Delsarte–Yudin and Cohn–Woo three-point bounds for 83 particles on the sphere S¹⁴ with the logarithmic repulsion −ln r

N = 83 classical particles lie on the unit sphere in ℝ¹⁵, and r is the chord between two. The energy E sums −ln r over all 3403 pairs, and E₀ is its minimum.

Bounds are rounded outwards (lower ones down, upper ones up). The percentages that pairs and triples leave or close come from the printed bounds.

With t = x·y = 1 − r²/2, a pair has f(t) = −½ ln(2 − 2t). The zonal polynomials of S¹⁴ are P₁ = t, P₂ = (15t² − 1)/14, P₃ = (17t³ − 3t)/14, P₄ = (323t⁴ − 102t² + 3)/224, … By the addition theorem, each structure factor S_k = 1 + (2/83) Σ_pairs P_k(t) is a sum of squares. For h = Σ c_k P_k,
E = 3444.5 c₀ − 41.5 h(1) + Σ_pairs (f − h) + 41.5 Σ_(k≥1) c_k S_k,
so E₀ ≥ 3444.5 c₀ − 41.5 h(1) if h ≤ f and c₁, c₂, … ≥ 0.

Where should h touch f? The uniform moments are ⟨t^j⟩ = 0, 1/15, 0, 1/85, … If S₁ to S_m vanished, a particle's 82 partners would have Σ t^j = 83⟨t^j⟩ − 1 = −1, 68/15, −1, −2/85, … up to j = m. Rule m, the Gauss or Radau quadrature for these sums, puts w partners at each root t of a polynomial. As f's derivatives are nonnegative, its Hermite interpolant there is an h ≤ f. Each has c_k ≥ 0, and proves E₀ ≥ 41.5 Σ w f. The last column is the rule's own 1 + Σ w P_(m+1)(t), which no real configuration can make negative. All entries are calculated from the unrounded t and w.
m | polynomial | t (w) | f(t) | lower bound | S_(m+1)
1 | 82t + 1 | −0.012 (82) | −0.3526 | −1200.1 | −4.8
2 | (t + 1)(1215t − 53) | −1 (4.39), 0.044 (77.61) | −0.6931, −0.3243 | −1170.7 | −4.1
3 | 1005t² + 210t − 53 | −0.357 (26), 0.148 (56) | −0.4991, −0.2666 | −1158.162 | 0.68
At m = 4 the rule needs w = −1.1 at t = −1. Rule 3 has S₅ = 1.5, S₆ = 1.1, S₇ = 0.79, S₈ = 0.97, S₉ = 1.1, and nothing negative up to k = 16, so by duality those degrees add nothing.

For an explicit h of degree 3, round the nodes to −0.35, −0.35, 0.15, 0.15 (doubled where h is tangent). Calculated unrounded and shown to 6 decimals, f's divided differences are
order 0: −0.496626, −0.496626, −0.265314, −0.265314
order 1: 0.37037, 0.462624, 0.588235
order 2: 0.184506, 0.251224
order 3: 0.133434
h = −0.496626 + 0.37037(t + 0.35) + 0.184506(t + 0.35)² + 0.133434(t + 0.35)²(t − 0.15)
= −0.346846 + 0.50186t + 0.257895t² + 0.133434t³
= −0.329653 + 0.525407 P₁ + 0.240702 P₂ + 0.109887 P₃.
Here f − h = (t + 0.35)²(t − 0.15)² f⁽⁴⁾(ξ)/24 ≥ 0, h(1) = 0.54634 and E₀ ≥ −1158.17.

Could real particles follow rule 3? Call its shells A, B. The polynomials ℓ_a = Σ ℓ_ak P_k that are 1 on shell a and 0 on the others are 0.2929 − 1.9818 P₁, 0.7071 + 1.9818 P₁. Sums of their products would be uniform averages, so a pair in shell c, at t, would carry 83 Σ ℓ_ak ℓ_bk P_k(t)/n_k − ℓ_a(1)δ_bc − ℓ_b(1)δ_ac triangles with the other sides a and b, where n_k = 1, 15 counts harmonics. The table uses the unrounded t and ℓ.
ab on c | Gram determinant | count
AA on A | 0.527 | 2.747
AB on A | 0.761 | 22.256
BB on A | 0.813 | 33.74
AA on B | 0.761 | 10.335
AB on B | 0.813 | 15.668
BB on B | 0.941 | 39.329
The counts aren't all integers. About one particle, each of its B partners would see others at azimuthal cosines −0.387 (×15.668), 0.129 (×39.329), so (from the unrounded values) their structure factors on S¹³ would start 0, 0, 0.22, 0.9, 1.44, 1.02.

For three distinct particles x, y, z let u = x·y, v = x·z, p = y·z − uv and q = (1 − u²)(1 − v²). The zonal polynomials of the azimuths about x become Q₀ = 1, Q₁ = p, Q₂ = (14p² − q)/13, Q₃ = (16p³ − 3pq)/13, Q₄ = (96p⁴ − 32p²q + q²)/65, Q₅ = (24p⁵ − 12p³q + pq²)/13, … Averaged over triples, M_k[i, j] = 81⟨u^i v^j Q_k⟩ + ⟨u^(i+j) (1 − u²)^k⟩ is positive semidefinite, by the same addition theorem, and the Gram determinant requires q ≥ p². A semidefinite program adds this up to total degree D, and interval arithmetic verifies its bound.
D | moments | nearest shells t (w) with w > 0.06, uncertified | lower bound | seconds
6 | 22 | −0.36 (26), 0.15 (56) | no gain | 0.1
8 | 40 | −0.36 (26), 0.15 (56) | no gain | 0.4
10 | 66 | −0.36 (26), 0.15 (56) | no gain | 0.8
12 | 101 | −0.36 (26), 0.15 (56) | no gain | 2.1

The best of 267 numerical descents has, numerically, 83 inequivalent sites, with t from −0.534 to 0.301. Its verified energy gives −1158.162 ≤ E₀ ≤ −1157.671. Random positions average −1116.46, so the correlation energy (the amount that the upper bound saves) is 41.21. Pairs alone leave 1.2% of the correlation energy. Triples close 0% of that at D = 6, 0% at D = 8, 0% at D = 10 and 0% at D = 12, leaving 1.2%.